The order of the low levels of LiHe₂⁵⁺ (isosceles triangle with apex angle 120°, R = 0.6 bohr)

Two electrons move in the continuum around fixed nuclei: Li and He(2) are each a distance R from He(1), at an angle of 120°, where R = 0.6. In atomic units Ĥ = h₁ + h₂ + 1/r₁₂, with h = −∇²/2 − 3/r_Li − 2/r_He(1) − 2/r_He(2). Energies omit the nuclear repulsion, 4/0.6 + 6/0.6 + 6/1.0392 ≈ 22.440. The point group is Cs, with Li at (0.45, 0, 0), He(1) at (−0.11, −0.20, 0) and He(2) at (−0.57, 0.20, 0). Levels are numbered 1¹A′, 2¹A′, … in each sector. How much of their order can be proved?

Bounds are rounded outwards (lower ones down, upper ones up). Gaps come from the printed numbers.

The states of h below −1.89 are counted by the eigenvalues above 1 of its Birman–Schwinger kernel. Expanding that in 1518 Sturmians, with a bound on the rest, shows that eigenvalue number 15 is at most 0.956, so there are only 14: 10×a′ + 4×a″. Gaussian orbitals |i⟩ approximate those, and 9×a′ + 4×a″ more allow for correlation. Bounds on their residuals prove h ≥ Σ eᵢ|i⟩⟨i| − 1.89(1 − P), where P projects on all 27. These are the main ones used below, with their radius about the centre of charge, their mean inverse distance from each kind of centre (which shows where they sit) and their e:

orbital | √⟨r²⟩ | ⟨1/r_Li⟩ | ⟨1/r_He(1)⟩ | ⟨1/r_He(2)⟩ | e
1a′ | 0.559 | 2.59 | 2.37 | 1.43 | −10.520
2a′ | 0.776 | 1.93 | 1.65 | 2.03 | −7.090
3a′ | 0.965 | 1.20 | 1.51 | 1.23 | −5.032
1a″ | 1.04 | 1.14 | 1.21 | 1.02 | −4.664
4a′ | 1.4 | 0.97 | 1.08 | 0.83 | −3.898
5a′ | 1.4 | 1.04 | 0.91 | 1.04 | −3.167

Without repulsion a configuration has its bare energy, the sum of its e. A state with an electron outside P is only known to lie above −10.520 − 1.89 = −12.410, a ceiling on every bound from these orbitals. Bazley's projection restores part of the repulsion: by Cauchy–Schwarz, 1/r₁₂ is at least the operator that is (Q r₁₂ Q)⁻¹ on a set Q of configurations and 0 elsewhere, so that replacement lowers every level. Here Q holds all 729 products, and the true Ĥ in the same space gives upper bounds (6.7 s). Each gap is relative to the level's distance below the one-electron ion at −10.517.

level | leading configuration (uncertified) | its bare energy | lower | upper | gap
1¹A′ | (1a′)² 98% | −10.520 − 10.520 = −21.040 | −19.351 | −19.244 | 1.2%
1³A′ | 1a′ 2a′ over 99% | −10.520 − 7.090 = −17.610 | −16.543 | −16.523 | 0.33%
2¹A′ | 1a′ 2a′ 97% | −10.520 − 7.090 = −17.610 | −15.993 | −15.869 | 2.3%
2³A′ | 1a′ 3a′ 99% | −10.520 − 5.032 = −15.552 | −14.544 | −14.523 | 0.52%
3¹A′ | 1a′ 3a′ 96% | −10.520 − 5.032 = −15.552 | −14.324 | −14.258 | 1.8%
1³A″ | 1a′ 1a″ 99% | −10.520 − 4.664 = −15.184 | −14.216 | −14.196 | 0.54%
1¹A″ | 1a′ 1a″ 97% | −10.520 − 4.664 = −15.184 | −14.057 | −14.006 | 1.5%
3³A′ | 1a′ 4a′ 98% | −10.520 − 3.898 = −14.418 | −13.631 | −13.617 | 0.45%
4¹A′ | 1a′ 4a′ 95% | −10.520 − 3.898 = −14.418 | −13.516 | −13.468 | 1.6%
5¹A′ | (2a′)² 51% | −7.090 − 7.090 = −14.180 | −13.020 | −12.976 | 1.8%
4³A′ | 1a′ 5a′ 94% | −10.520 − 3.167 = −13.687 | −12.904 | −12.870 | 1.4%

The same calculation puts every other level at −12.731 or above, so exactly 6·1 + 5·3 = 21 states lie lower, counting each level's spin and spatial degeneracy. The proved order is 1¹A′ < 1³A′ < 2¹A′ < 2³A′ < 3¹A′ < 1³A″ < 1¹A″ < 3³A′ < 4¹A′ < 5¹A′ < 4³A′.

Separate Temple–Lehmann bounds with correlated Gaussians narrow 1¹A′ to [−19.2509174, −19.2508179], 1³A′ to [−16.524430, −16.524204], 2¹A′ to [−15.8807, −15.8792] and 1³A″ to [−14.200033, −14.199334].

Where one configuration makes up at least half of both a triplet and a singlet of the same symmetry, the best of these enclosures test Hund's rule. The means are those of the pure configuration in each spin:

configuration | levels | ⟨r₁₂⟩ | ⟨1/r₁₂⟩ | singlet − triplet | lower level
1a′ 2a′ | 1³A′, 2¹A′ | 1.04, 0.739 | 1.10, 1.85 | [0.643504, 0.645230] | triplet
1a′ 3a′ | 2³A′, 3¹A′ | 1.11, 0.958 | 1.06, 1.39 | [0.199, 0.286] | triplet
1a′ 1a″ | 1³A″, 1¹A″ | 1.15, 1.02 | 1.02, 1.27 | [0.142334, 0.194033] | triplet
1a′ 4a′ | 3³A′, 4¹A′ | 1.41, 1.37 | 0.832, 1.03 | [0.101, 0.163] | triplet